Exactly solvable pieces for the SU(5) Heisenberg model on the triangular lattice

SU(5) spins, each with five colours, sit on the infinite triangular lattice. Its 2D cell has one site (A), and A(1,0) is A shifted by (1,0) cells. Each cell's three bonds are equivalent, with J = 1: A–A(1,0), A–A(0,1), A–A(1,−1).
H = Σ J Pᵢⱼ counts each bond once, and Pᵢⱼ swaps two sites' colours. Bound the ground-state energy per site, e.

Decimal bounds are rounded outwards (lower ones down, upper ones up). Gaps and percentages come from the printed numbers.

Let p be the mean of ⟨P⟩ over the bonds. There are 3 bonds per site, so e = 3p. An operator inequality on a small piece, averaged over its symmetry copies, constrains p in any state. Minimizing e under such constraints gives a lower bound. A piece's sites are numbered as listed. The sum C of all swaps within a set equals Σ (column − row) over the boxes of its Young diagram, which has at most five rows, and subsets' diagrams combine by the Littlewood–Richardson rule. Diagrams are given by row lengths, in the order of the C terms.

Single bonds allow −1 ≤ p ≤ 1, so e ≥ −3, with the optimum p = −1.

Stars.
(a) On the six-arm star {A, A(1,0), A(−1,0), A(0,1), A(0,−1), A(1,−1), A(−1,1)}, P₁₂+P₁₃+P₁₄+P₁₅+P₁₆+P₁₇ = C(1…7) − C(2…7) has minimum −4, at [2,2,1³] [2,2,1,1] (C = −9, −5) and [3,1⁴] [3,1³] (C = −7, −3), and next −3, for example at [2³,1] [2³] (C = −6, −3). Its six bonds give 6p ≥ −4, which the last optimum's −6 violates.
By (a), e = (1/2)(6p) ≥ −2, now at p = −2/3.

Simplices gain nothing, as p = −2/3 still satisfies the one inequality kept for these pieces: 3p ≥ −3, from equal weights on the triangle {A, A(1,0), A(0,1)}.

Complete multipartite pieces gain nothing, as p = −2/3 still satisfies the one inequality kept for these pieces: 4p ≥ −4, from equal weights on the square {A, A(1,0), A(0,1), A(1,−1)} (opposite corners first).

Pieces with weighted inner bonds gain nothing, as p = −2/3 still satisfies both inequalities kept for these pieces: −3p ≥ −3, from weights 1 (2–3) and −2 (1–2, 1–3) on the triangle {A, A(1,0), A(0,1)}; and 3p ≥ −3, from weights 2 (1–2, 1–3) and −1 (2–3) on the triangle {A, A(1,0), A(0,1)}.

Trial states give upper bounds.
A group of n sites, antisymmetrized in n colours, has P = −1 inside. Between groups of n and m sites with s colours in common, ⟨P⟩ = s/(nm).
Colour {A, A(−1,0), A(−1,1), A(−2,1)} with 1,2,3,4, {A(1,0), A(0,1), A(2,0), A(1,1)} with 1,2,3,5 and {A(0,2), A(−1,2), A(−1,3), A(−2,3)} with 1,2,4,5, and repeat by (2,2) and (2,−4). Then p = (15 × (−1) + 21 × 3/16)/36 = −59/192, so e ≤ −59/64 < −0.9218.
Colour {A, A(1,0), A(0,1), A(1,−1), A(−1,1)} with 1,2,3,4,5, and repeat by (2,−3) and (1,1). Then p = (7 × (−1) + 8 × 1/5)/15 = −9/25, so e ≤ −27/25 = −1.08.
Random colours have e = 3/5, and the second state gains 42/25 on that.

Each row keeps the pieces above it, except in the last column. Gaps run from the exact fractions above to the −27/25 of the second state, relative to that gain.
pieces added | inequalities kept for these pieces (the strongest for each left side) | e ≥ | gap | e ≥ from these and single bonds
single bonds | 2 | −3.0000 | 114% | −3.0000
stars | 1 | −2.0000 | 55% | −2.0000
simplices | 1 | −2.0000 | 55% | −3.0000
complete multipartite pieces | 1 | −2.0000 | 55% | −3.0000
pieces with weighted inner bonds | 2 | −2.0000 | 55% | −3.0000

So −2.0000 ≤ e ≤ −1.0800.

With unweighted pieces alone, the bound depends on the number of colours as follows:
colours | inequalities that decide | e ≥
3 | 6p ≥ −2 (six-arm star) | −1
4 | 6p ≥ −3 (six-arm star) | −3/2
5 | 6p ≥ −4 (six-arm star) | −2
6 | 6p ≥ −5 (six-arm star) | −5/2
8 | p ≥ −1 (bond) | −3